Two proposed lower bounds for Au⁵⁹⁺

In atomic units and in the continuum, 20 electrons around a fixed charge 79 have H = Σ (pᵢ²/2 − 79/rᵢ) + Σ 1/rᵢⱼ, with 190 pairs. E is the lowest energy.
Test these claims.
(a) Bazley's projection gives a pair a repulsion of at least 1264/35, from ⟨r₁₂⟩ = 35/1264. With 190 pairs added to the bare shells, E ≥ −(6241/2)·(2 + 8/4 + 10/9) + 190·1264/35.
(b) The repulsion is at least the Hartree energy, and so at least its tangent at a cloud with potential 20(1/r − 18/(e^(18r) − 1)), whose self-energy is below 20²·18/7. The screened levels sum to at least −13621, so E ≥ −13621 − 20²·18/7.

Final and intermediate bounds are rounded outwards (lower ones down, upper ones up) unless marked otherwise, with their coefficients rounded in the safe direction. The gap comes from the printed bounds.

1. A trial state. For this bound, take the filling 1s² 2p⁶ 2s² 3d¹⁰, which needn't be the atom's own. Average over determinants and drop exchange. By Newton's theorem each pair repels by at most ⟨1/r⟩ of its later member, so each subshell sees a point charge Z* and can be hydrogenic. Within a nodeless one there is a further factor 1 − C(4n, 2n)/16ⁿ, at most 5/8 for 1s, 0.73 for 2p and 0.78 for 3d. Some combination of hydrogenic 1s and 2s is orthogonal to the 1s already chosen, and serves as 2s with energy at most −Z*²/8.
1s²: Z* = 79 − 5/16 = 78.6875, energy −2·78.6875²/2 ≤ −6191
2p⁶: Z* = 79 − 2 − 2.5·0.73 = 75.175, energy −6·75.175²/8 ≤ −4238
2s²: Z* = 79 − 8 − 0.5 = 70.5, energy −2·70.5²/8 ≤ −1242
3d¹⁰: Z* = 79 − 10 − 4.5·0.78 = 65.49, energy −10·65.49²/18 ≤ −2382
The sum gives E ≤ −14053.

2. A bound that holds. The bare shells give −(6241/2)·(2 + 8/4 + 10/9) ≥ −15950. Let v = δ/(e^(δr) − 1). Lowering the centrifugal 1/r² to v² + δv makes −79v solvable (Eckart), with levels −(79/n − nδ/2)²/2 for all ℓ < n. Once n²δ ≥ 158 a level counts as 0, which is higher. Their filled sum is at least
S = −(79 − δ/2)² − 4(79/2 − δ)² − 5(79/3 − 3δ/2)² = −143543/9 + 790δ − 31δ²/2.
A cloud with potential Q(1/r − v) turns p²/2 − 79/r into Q/79 of the screened operator plus 1 − Q/79 of the bare one, and each is filled separately. The kernel (1 − e^(−μr))/r < 1/r is positive definite, and completing its square about a potential u(r)/r with u(0) = 0 gives Σ 1/rᵢⱼ ≥ Σ u(rᵢ)/rᵢ − ½∫(u′² + u″²/μ²)dr − 10μ. For u = Q(1 − rv) the integral term is Q²(δ + δ³/(5μ²))(15 − π²)/36, and (15 − π²)/36 < 1/7. The rows show the best Q from a scan of integers, and one other.
Q = 20, μ = 1.3δ: E ≥ (20/79)S − (59/79)·15950 − (400/7 + 400/(35·1.3²) + 20·1.3/2)δ ≥ −15950 + 123.0δ − 3.925δ², at least −14987 for δ = 16.
Q = 22, μ = 1.4δ: E ≥ (22/79)S − (57/79)·15950 − (484/7 + 484/(35·1.4²) + 20·1.4/2)δ ≥ −15950 + 129.8δ − 4.317δ², at least −14975 for δ = 15.

3. The claims.
(a) comes to −9088 (rounded down), and is false: the trial state lies at least 4965 below it. The projection only counts pairs with both electrons in 1s, and at most one of the 190 is there.
(b) comes to about −14650, which the bounds here don't decide. The argument fails. The Hartree energy counts 20²/2 pairs where there are 190, and knows nothing of exchange or correlation. Step 2 pays for that through μ.

Result: −14975 ≤ E ≤ −14053. The gap is 6.6% of the trial state's total binding, 14053.